Three strictly correlated electrons in a dot of 12 squares

In the continuous plane, the density ρ is constant on unit squares, listed with their lowest corners: A (4,0) 0.3, B (1,1) 0.1, C (2,1) 0.15, D (3,1) 0.3, E (4,1) 0.95, F (0,2) 0.1, G (1,2) 0.1, H (2,2) 0.15, J (3,2) 0.2, K (4,2) 0.3, L (5,2) 0.2, M (3,3) 0.15. Pairs at distance d repel with w = 1/d. V is the least mean repulsion of any plan, a joint distribution of the 3 positions with density ρ.

Bounds on V are rounded outwards (lower ones down, upper ones up). Gaps come from the printed numbers.

With ∫rρ = (11.45, 5.55) and ∫r²ρ = 60.10, the mean d² of a pair is at most about (60.10 − 161.91/3) = 6.13, which would need a fixed centre of mass. As w is falling and convex in d², V ≥ 1.211.

A plan on cell centres becomes a continuous one, with the same distances, when all particles slide together across their cells. This one gives V ≤ 1.793:
probability | cells | d² | repulsion, rounded
0.05 | ADK | 2, 4, 2 | 0.707 + 0.500 + 0.707 = 1.914
0.05 | AEH | 1, 8, 5 | 1.000 + 0.354 + 0.447 = 1.801
0.2 | AEJ | 1, 5, 2 | 1.000 + 0.447 + 0.707 = 2.154
0.1 | BEK | 9, 10, 1 | 0.333 + 0.316 + 1.000 = 1.649
0.05 | CEK | 4, 5, 1 | 0.500 + 0.447 + 1.000 = 1.947
0.1 | CEL | 4, 10, 2 | 0.500 + 0.316 + 0.707 = 1.523
0.1 | DEF | 1, 10, 17 | 1.000 + 0.316 + 0.243 = 1.559
0.15 | DEM | 1, 4, 5 | 1.000 + 0.500 + 0.447 = 1.947
0.1 | EGK | 10, 1, 9 | 0.316 + 1.000 + 0.333 = 1.649
0.1 | EHL | 5, 2, 9 | 0.447 + 0.707 + 0.333 = 1.487

For a lower bound, take any plan and round each coordinate up or down at random, independently and without bias, to a mesh of spacing h. That adds a variance of h²/6 on average, so if w″ ≤ κ the repulsion rises by at most κh²/6 for each pair and axis, or κh² in all. Lowering 1/d to (3c² − d²)/(2c³) for d < c makes κ = 2/c³. Whatever the plan, each cell's weight goes equally to its corners, giving node occupations m. So for any potential u on the nodes, the rounded plan costs at least the mesh bound, Σmu + min(repulsion − Σu), minimized over all their configurations. For h = 1 and c = 2.1, with an optimal u rounded:
y = 0, x = 4, 5: m = 0.075, 0.075; u = 0.484, 0.409
y = 1, x = 1, 2, 3, 4, 5: m = 0.025, 0.0625, 0.1125, 0.3875, 0.3125; u = 0.147, 0.362, 0.62, 0.774, 0.668
y = 2, x = 0, 1, 2, 3, 4, 5, 6: m = 0.025, 0.075, 0.125, 0.2, 0.4375, 0.3625, 0.05; u = 0.015, 0.182, 0.419, 0.71, 0.869, 0.731, 0.441
y = 3, x = 0, 1, 2, 3, 4, 5, 6: m = 0.025, 0.05, 0.0625, 0.125, 0.1625, 0.125, 0.05; u = 0, 0.147, 0.309, 0.533, 0.642, 0.553, 0.33
y = 4, x = 3, 4: m = 0.0375, 0.0375; u = 0.309, 0.371
Rounded down, Σmu is 1.8560 and the minimum is −0.5391, with particles at (1, 2), (4, 2) and (4, 2).

Finer meshes, with upper bounds from sliding plans across cells of side h (the best of which stands for V in gap/V), give
h | nodes | c | mesh bound | κh², rounded up | V ≥ | V ≤ | gap/V | time
1 | 23 | 2.1 | 1.316 | 0.216 | 1.100 | 1.793 | 45% | 0.02 s
1/2 | 69 | 1.7 | 1.440 | 0.102 | 1.338 | 1.593 | 17% | 0.08 s
1/3 | 139 | 1.5 | 1.489 | 0.066 | 1.423 | 1.561 | 8.9% | 0.4 s
1/4 | 233 | 1.5 | 1.494 | 0.038 | 1.456 | 1.552 | 6.2% | 2 s
1/6 | 493 | 1.4 | 1.514 | 0.021 | 1.493 | 1.545 | 3.4% | 18 s

Averages over the finest plan (uncertified):
one electron in | the others' centre | nearest neighbour
A, around (4.5, 0.5) | (3.6, 2.3) | 1.5
B, around (1.5, 1.5) | (4.4, 1.8) | 2.7
C, around (2.5, 1.5) | (4.7, 2.0) | 1.9
D, around (3.5, 1.5) | (4.0, 2.3) | 1.4
E, around (4.5, 1.5) | (3.5, 2.0) | 1.4
F, around (0.5, 2.5) | (4.3, 1.7) | 3.4
G, around (1.5, 2.5) | (4.4, 1.6) | 2.8
H, around (2.5, 2.5) | (4.5, 1.4) | 2.0
J, around (3.5, 2.5) | (4.2, 1.3) | 1.5
K, around (4.5, 2.5) | (3.3, 1.5) | 1.4
L, around (5.5, 2.5) | (3.5, 1.7) | 1.7
M, around (3.5, 3.5) | (4.3, 1.3) | 2.1